Bose–Hubbard model on the Shastry–Sutherland lattice at filling 1

Each site of the infinite Shastry–Sutherland lattice (a square lattice with orthogonal diagonals in every second square) holds any number of bosons, n = b†b. A site has 4 square bonds and 1 diagonal bond.
H = −Σ_square K_ij − 2 Σ_diagonal K_ij + Σ u_i, with K_ij = b_i†b_j + h.c. and u = 15n(n − 1).
Bound e, the lowest energy per site at mean density ⟨n⟩ = 1.

Bounds and percentage ranges are rounded outwards (lower ends down, upper ends up). Gaps and other percentages come from the printed numbers.

Anderson's bound writes H as a sum of overlapping cluster Hamiltonians h, each at least its lowest level. A chemical potential handles the density: replacing u by v = u − 2n shifts e by −2. Each h conserves N = Σ n, so small N can be diagonalized (levels at or near the minimum are rounded down, to certified floors). For the tail of large N, h is bounded by a sum of one-site floors, since ±K_ij ≤ n_i + n_j.
A square bond has h = −K₁₂ + (1/6)(v₁ + v₂). On |1, 1⟩, |2, 0⟩ (symmetrized) it is [−2/3, −2; −2, 13/3]. For N = 0…2 the lowest levels are 0, −1.333, −1.3683. For whole n the floor is 2.5n² − (23/6)n ≥ 3n − 13/3 on each end, so h ≥ 3N − 26/3, which is at least 0.3333 from N = 3 on.
A diagonal bond has 2 times the h of a square bond.
So e ≥ 2 + 2 × (−1.3683) + 1/2 × (−2.7366) ≥ −2.105.

For the star of bonds around a site, let h be 0.71u − 8.77n at the centre, plus the mean of 0.17u − 0.59n − 2K over its 4 square neighbours, plus 0.12u − 1.02n − K for its diagonal neighbour. For N = 0…11 the lowest levels are 0, −9.008, −10.281, −10.734, −11.055, −11.238, −11.2506, −10.634, −9.782, −8.717, −7.415, −5.741. For whole n the floor is 10.65n² − 22.42n ≥ 2n − 13.77 on the centre, 0.6375n² − 1.285n ≥ 2n − 4.1175 on each of 4 tips and 1.8n² − 3.82n ≥ 2n − 4.44 on one tip, so h ≥ 2N − 34.68, which is at least −10.68 from N = 12 on. The stars add up to H with u replaced by u − 10.38n, so e ≥ 10.38 − 11.2506 ≥ −0.871.

Trial states bound e from above. The best Gutzwiller product of one-site states that was found has probabilities P(0), P(1), … ≈ 0.041, 0.919, 0.040, <0.001, … with |⟨b⟩| = 0.47. From its unrounded amplitudes, on-site energy 1.2222 and hopping −1.3231 give e ≤ −0.100. Products of clusters of 2 sites, holding all the diagonal bonds, give −0.287. Those of 4 sites, holding 1/4 of the square bonds and all the diagonal bonds, give −0.357. A pair gas starts from n = 1 everywhere, with energy 0. Exciting a bond to (|2, 0⟩ + |0, 2⟩)/√2 costs Δ = 30, with matrix element τ = 2 and 4 on square and diagonal bonds. Let ψ be the square root of a distribution that excites disjoint bonds with weight y² each, y = 0.063 and 0.13. As ψ ≥ 0 and no off-diagonal element of H is positive, other hops can be dropped, and a bond that is excited with probability w adds at most w(Δ − 2τ/y). The monomer–dimer recursion gives w ≥ 0.003739 and 0.01612. With 2 and 1/2 bonds per site that adds at most −0.504, so e ≤ −0.504.

In the table, a cluster's bonds first have equal weights within a class, each with its share of its ends. Then each u, n and bond gets its own weight. The chemical potential is optimized for every entry. Sectors up to the listed N (lower for a row's smaller clusters) are certified one by one, on symmetric states, which hold the lowest level by Perron–Frobenius. A star's rim is the bonds among its tips. Gaps from the reweighted bounds to −0.504 are relative to T = 0.971, the size of the retained hopping energy in the pair gas.
clusters | sites | N ≤ | states in the largest sector | e ≥ (equal) | e ≥ (reweighted) | gap | seconds
bonds | 2, 2 | 24 | 13 | −2.105 | −2.105 | 165% | 0.2
triangles | 3 | 6 | 16 | −1.453 | −1.453 | 98% | 0.06
4-rings + diagonal bonds | 4, 2 | 8 | 29 | −1.556 | −1.552 | 108% | 0.07
two triangles on one bond | 4 | 8 | 55 | −1.199 | −1.148 | 66% | 0.09
stars | 6 | 11 | 448 | −0.973 | −0.871 | 38% | 0.4
stars with their rims | 6 | 11 | 1512 | −1.041 | −0.867 | 37% | 0.9

Once averaged over the lattice's symmetries, a state has the same ⟨n⟩, ⟨u⟩ and ⟨K⟩ throughout each class, and reweighting exploits that. The optimum of the equally weighted stars with their rims has these uncertified averages:
part | averages | its best share of the class's u or K
α: 1 site of degree 5 | ⟨n⟩ = 1.00, ⟨u⟩ = 1.43 | 0.68
β: 2 sites of degree 2 | ⟨n⟩ = 1.00, ⟨u⟩ = 0.93 | 0.08
γ: 2 sites of degree 2 | ⟨n⟩ = 1.00, ⟨u⟩ = 1.22 | 0.14
δ: 1 site of degree 3 | ⟨n⟩ = 1.00, ⟨u⟩ = 1.36 | 0.10
2 square bonds α–β | ⟨K⟩ = 0.69 | 0.48
2 square bonds α–γ | ⟨K⟩ = 0.64 | 0.52
1 diagonal bond α–δ | ⟨K⟩ = 0.78 | 0.90
2 square bonds β–δ | ⟨K⟩ = 0.79 | <0.01
1 diagonal bond γ–γ | ⟨K⟩ = 0.98 | 0.10
After reweighting, ⟨u⟩ = 1.28 on sites, ⟨K⟩ = 0.67 to 0.69 on square bonds and ⟨K⟩ = 0.80 on diagonal bonds. Leaving the weights of n, of u or of the bonds unoptimized gives −0.960, −1.018 or −1.015. With all weights free, also making equivalent sites agree on every P(n) up to n = 4 adds nothing visible. At the reweighted optimum (−0.867) the 6-site cluster has N = 6. Thus −0.867 ≤ e ≤ −0.504, and the Gutzwiller bound is too high by 41% to 79% of T.

With the hopping scaled by s, using reweighted stars with their rims:
s | e ≥ | Gutzwiller e ≤ | its largest |⟨b⟩|
1/4 | −0.038 | 0.000 | 0
1/2 | −0.168 | 0.000 | 0
3/4 | −0.430 | 0.000 | 0
5/4 | −1.507 | −0.620 | 0.67
3/2 | −2.335 | −1.401 | 0.76
2 | −4.393 | −3.381 | 0.85
As e is concave in s, the true hopping energy at s = 1 is at least (−2.335 + 0.504)/0.5 = −3.662 and at most (−0.504 + 0.168)/0.5 = −0.672.